Concavity between exact solutions for a sextic potential in two dimensions

(a) A particle in two dimensions has H = −∇² + V with V = r⁶ − 4r⁴ − 4r² (ħ²/2m = 1). E₀ is its lowest energy with angular momentum ℓ = 1. Enclose E₀ using nearby potentials whose lowest states are known in closed form.
(b) As in (a), with V = 9r⁶/4 − 6r⁴ − 8r².
(c) As in (a), with V = 9r⁶ − 12r⁴ − 20r².

Bounds, including those on roots, are rounded outwards (lower ones down, upper ones up). Gaps and percentages come from the rounded numbers as printed.

(a) Writing ψ = re^(iθ)f(r) makes f a radial function in 4 dimensions, with ∇²f = f″ + 3f′/r and weight r³.

Let λ be the coefficient of r² in V, here −4. The lowest level E(λ) is a minimum of linear functions, so it is concave. With φ = e^(r² − r⁴/4),
  Hφ = [(λ + 2)r² − 8]φ
  H(r²φ) = [(λ + 6)r⁴ − 16r² − 8]φ
  H(r⁴φ) = [(λ + 10)r⁶ − 24r⁴ − 24r²]φ
At λ = −4N − 2, H keeps polynomials of degree N in r², times φ. The N + 1 eigenfunctions so found have at most N nodes, so they are the lowest.

N = 0, λ = −2: E = −8.

N = 1, λ = −6: the matrix [[−8, −8], [−4, −16]] has the characteristic polynomial E² + 24E + 96, with lowest root −12 − 4√3, between −18.9283 and −18.9282.

N = 2, λ = −10: the matrix [[−8, −8, 0], [−8, −16, −24], [0, −4, −24]] has the characteristic polynomial E³ + 48E² + 544E + 768, with lowest root between −31.5083 and −31.5082.

The chord from N = 0 to 1 lies under the curve, so E₀ ≥ (1/2)(−8) + (1/2)(−18.9283) ≥ −13.4642. The chord from N = 2 to 1, continued, lies over it: E₀ ≤ (3/2)(−18.9282) − (1/2)(−31.5083) ≤ −12.6381.

A trial state does better. Take f = φ = r⁹ e^(−2r²), so that f′/φ = 9/r − 4r. Averaging over the normalized φ², ⟨rⁿ⁺²⟩/⟨rⁿ⟩ = (n + 22)/8, so ⟨1/r²⟩ = 2/5, ⟨r²⟩ = 11/4, ⟨r⁴⟩ = 33/4 and ⟨r⁶⟩ = 429/16. Then
  kinetic = ⟨16r² − 72 + 81/r²⟩ = 44 − 72 + 162/5 = 22/5
  potential = ⟨r⁶ − 4r⁴ − 4r²⟩ = 429/16 − 33 − 11 = −275/16
and E₀ ≤ 22/5 − 275/16 = −1023/80 = −12.7875.

So −13.4642 ≤ E₀ ≤ −12.7875, a gap of 8.7% of the height above the bottom of the well (7.82). Numerically (uncertified) E₀ ≈ −13.23074. On the same scale the lower bound misses it by 3.0%, and the upper bounds −12.6381 and −12.7875 by 7.6% and 5.7%.

(b) Let λ be the coefficient of r² in V, here −8. With φ = e^(r² − 3r⁴/8),
  Hφ = [(λ + 5)r² − 8]φ
  H(r²φ) = [(λ + 11)r⁴ − 16r² − 8]φ
  H(r⁴φ) = [(λ + 17)r⁶ − 24r⁴ − 24r²]φ
At λ = −6N − 5, H keeps polynomials of degree N in r², times φ.

N = 0, λ = −5: E = −8.

N = 1, λ = −11: the matrix [[−8, −8], [−6, −16]] has the characteristic polynomial (E + 4)(E + 20), with lowest root −20.

N = 2, λ = −17: the matrix [[−8, −8, 0], [−12, −16, −24], [0, −6, −24]] has the characteristic polynomial E³ + 48E² + 464E − 384, with lowest root between −34.0359 and −34.0358.

The chord from N = 0 to 1 lies under the curve, so E₀ ≥ (1/2)(−8) + (1/2)(−20) ≥ −14. The chord from N = 2 to 1, continued, lies over it: E₀ ≤ (3/2)(−20) − (1/2)(−34.0359) ≤ −12.982.

A trial state does better. Take f = φ = r⁶ e^(−2r²), so that f′/φ = 6/r − 4r. Averaging over the normalized φ², ⟨rⁿ⁺²⟩/⟨rⁿ⟩ = (n + 16)/8, so ⟨1/r²⟩ = 4/7, ⟨r²⟩ = 2, ⟨r⁴⟩ = 9/2 and ⟨r⁶⟩ = 45/4. Then
  kinetic = ⟨16r² − 48 + 36/r²⟩ = 32 − 48 + 144/7 = 32/7
  potential = ⟨9r⁶/4 − 6r⁴ − 8r²⟩ = 405/16 − 27 − 16 = −283/16
and E₀ ≤ 32/7 − 283/16 = −1469/112 < −13.116.

So −14.000 ≤ E₀ ≤ −13.116, a gap of 9.8% of the height above the bottom of the well (9.05). Numerically (uncertified) E₀ ≈ −13.7149. On the same scale the lower bound misses it by 3.2%, and the upper bounds −12.982 and −13.116 by 8.1% and 6.6%.

(c) Let λ be the coefficient of r² in V, here −20. With φ = e^(r² − 3r⁴/4),
  Hφ = [(λ + 14)r² − 8]φ
  H(r²φ) = [(λ + 26)r⁴ − 16r² − 8]φ
  H(r⁴φ) = [(λ + 38)r⁶ − 24r⁴ − 24r²]φ
At λ = −12N − 14, H keeps polynomials of degree N in r², times φ.

N = 0, λ = −14: E = −8.

N = 1, λ = −26: the matrix [[−8, −8], [−12, −16]] has the characteristic polynomial E² + 24E + 32, with lowest root −12 − 4√7, between −22.5831 and −22.583.

N = 2, λ = −38: the matrix [[−8, −8, 0], [−24, −16, −24], [0, −12, −24]] has the characteristic polynomial (E + 40)(E² + 8E − 96), with lowest root −40.

The chord from N = 0 to 1 lies under the curve, so E₀ ≥ (1/2)(−8) + (1/2)(−22.5831) ≥ −15.2916. The chord from N = 2 to 1, continued, lies over it: E₀ ≤ (3/2)(−22.583) − (1/2)(−40) ≤ −13.8745.

A trial state does better. Take f = φ = r⁵ e^(−3r²), so that f′/φ = 5/r − 6r. Averaging over the normalized φ², ⟨rⁿ⁺²⟩/⟨rⁿ⟩ = (n + 14)/12, so ⟨1/r²⟩ = 1, ⟨r²⟩ = 7/6, ⟨r⁴⟩ = 14/9 and ⟨r⁶⟩ = 7/3. Then
  kinetic = ⟨36r² − 60 + 25/r²⟩ = 42 − 60 + 25 = 7
  potential = ⟨9r⁶ − 12r⁴ − 20r²⟩ = 21 − 56/3 − 70/3 = −21
and E₀ ≤ 7 − 21 = −14.

So −15.2916 ≤ E₀ ≤ −14.0000, a gap of 11% of the height above the bottom of the well (11.9). Numerically (uncertified) E₀ ≈ −14.90379. On the same scale the lower bound misses it by 3.3%, and the upper bounds −13.8745 and −14.0000 by 8.6% and 7.6%.